Bounds on the spin states of a ligand-bridged pair of spin-3/2 ions, with a hole

The cluster has seven orbitals and seven electrons, with model parameters in eV:
- ions A and B: orbitals d₁, d₂ and d₃ at ε = −10; U = 6, J = 1
- ligand L: orbital p at ε = −4; U = 4
Each atom has Σ εᵢnᵢ + U Σ nᵢ↑nᵢ↓, plus Kanamori's (U − 5J/2)nᵢnⱼ − 2J Sᵢ·Sⱼ + J(c†ᵢ↑c†ᵢ↓cⱼ↓cⱼ↑ + h.c.) for each pair of its orbitals. The hopping −t Σσ (c†ᵢσ cⱼσ + h.c.) has t = 1 for A(d₁)–L(p) and B(d₁)–L(p).

E(S) is this finite model's lowest energy with total spin S, measured from −46 eV, the rounded minimum without hopping. Which spin is lowest, and how much of the Hilbert space does a proof need?

Bounds are rounded outwards (lower ones down, upper ones up, after a tiny safety margin that can shift even round values). Unless stated otherwise, differences and percentages come from the printed numbers, and those marked ≤ are rounded up.

Write n(s) for an atom with n electrons and spin s. The atomic multiplets used below are
- A and B: 2(1) at −17; 2(0) at −15; 3(3/2) at −21; 3(1/2) at −18; 4(1) at −17; 4(0) at −15
- L: 0(0) at 0; 1(1/2) at −4; 2(0) at −4

Sort the states of spin S into classes by the multiplet on each atom, merging classes that differ by a symmetry of the bond pattern. If a state's parts have lengths xₖ, then ⟨H⟩ ≥ Σ fₖxₖ² − 2Σ τₖₗxₖxₗ, where fₖ is class k's atomic energy and τₖₗ, for l < k, is the norm of the hopping between two classes. So this comparison matrix's lowest eigenvalue bounds E(S) from below. H also conserves the parity of the electron count in each of {A(d₁), L(p), B(d₁)}, A(d₂), A(d₃), B(d₂) and B(d₃), so each parity sector can have its own matrix, and E(S) is at least the least of their bounds. Numerically a lowest state lies in (odd, odd, odd, odd, odd) for S = 1/2 and 5/2. There the matrix has 13 classes for S = 1/2 and five classes for S = 5/2.

class | A L B | f | τ to earlier rows, S = 1/2 | τ to earlier rows, S = 5/2 | x² at the bound, S = 5/2 | true weight
1 | 3(3/2) 1(1/2) 3(3/2) | 0 | – | – | 0.851 | 0.851
2 | 3(3/2) 1(1/2) 3(1/2) | 3 | – | – | 0.011 | 0.011
3 | 3(3/2) 2(0) 2(1) | 4 | 1.29 to 1, 0.816 to 2 | 1.53 to 1, 0.816 to 2 | 0.104 | 0.104
4 | 3(1/2) 1(1/2) 3(1/2) | 6 | – | no such state | – | –
5 | 3(1/2) 2(0) 2(1) | 7 | 1.15 to 2, 1.00 to 4 | no such state | – | –
6 | 4(1) 0(0) 3(3/2) | 8 | 1.29 to 1, 0.816 to 2 | 1.53 to 1, 0.816 to 2 | 0.031 | 0.031
7 | 4(1) 1(1/2) 2(1) | 8 | 1.00 to 3, 1.00 to 5, 1.00 to 6 | 1.00 to 3, 1.00 to 6 | 0.003 | 0.003
8 | 3(1/2) 2(0) 2(0) | 9 | 1.73 to 4 | no such state | – | –
9 | 4(0) 1(1/2) 2(1) | 10 | 1.00 to 5 | no such state | – | –
10 | 4(1) 1(1/2) 2(0) | 10 | 1.00 to 8 | no such state | – | –
11 | 4(1) 0(0) 3(1/2) | 11 | 1.15 to 2, 1.00 to 4, 1.00 to 7, 1.00 to 10 | no such state | – | –
12 | 4(0) 1(1/2) 2(0) | 12 | 1.00 to 8 | no such state | – | –
13 | 4(0) 0(0) 3(1/2) | 13 | 1.73 to 4, 1.00 to 9, 1.00 to 12 | no such state | – | –

With their entries unrounded, the matrices' lowest eigenvalues are at least −0.6234 and −0.8242. Next, keep all states below a cut in f. Alone they give an upper bound. Keeping their coupling to the rest, whose own block is replaced by floors from its comparison matrix, gives a lower bound. For S = 5/2 the cuts keep 2, 24, 48 and 48 of 48 states. The last row is a verified diagonalization, and the others took 2.7 s in all.

method | E(1/2) | E(3/2) | E(5/2) | E(7/2)
classes by charge alone | ≥ −1.004 | ≥ −1.004 | ≥ −0.972 | ≥ −0.001
classes by multiplet | ≥ −0.646 | ≥ −0.772 | ≥ −0.846 | ≥ −0.001
classes by multiplet and parity | ≥ −0.624 | ≥ −0.739 | ≥ −0.825 | ≥ −0.001
cut at 1 eV | [−0.624, 0.001] | [−0.739, 0.001] | [−0.825, 0.001] | [−0.001, 0.001]
cut at 6 eV | [−0.624, −0.396] | [−0.739, −0.467] | [−0.825, −0.536] | [−0.001, 0.001]
cut at 10 eV | [−0.614, −0.611] | [−0.722, −0.719] | [−0.825, −0.824] | [−0.001, 0.001]
cut at 16 eV | [−0.614, −0.613] | [−0.722, −0.721] | [−0.825, −0.824] | [−0.001, 0.001]
all states | [−0.6138, −0.6137] | [−0.7213, −0.7212] | [−0.8242, −0.8241] | [−0.0001, 0.0001]

For S = 5/2 the multiplet bound in the sector shown is tight to 10⁻⁶ eV before rounding. The ground state is a sextet, and the quartet is 102.8 to 103.0 meV higher. Given its upper bound, the rows down to classes by multiplet already exclude the other spins shown.

With every hopping scaled, the bound by multiplet and parity and a numerical eigenvector give these brackets.

factor | E(1/2) | E(3/2) | E(5/2) | E(7/2) | width/|E(5/2)|
0.25 | [−0.03907, −0.03902] | [−0.04681, −0.04677] | [−0.05451, −0.05450] | [−0.00001, 0.00001] | ≤0.02%
0.5 | [−0.15623, −0.15566] | [−0.18643, −0.18586] | [−0.21575, −0.21574] | [−0.00001, 0.00001] | ≤0.01%
1.5 | [−1.391, −1.340] | [−1.651, −1.537] | [−1.72028, −1.72027] | [−0.00001, 0.00001] | ≤0.01%
2 | [−2.425, −2.274] | [−2.900, −2.547] | [−2.79495, −2.79494] | [−0.00001, 0.00001] | ≤0.01%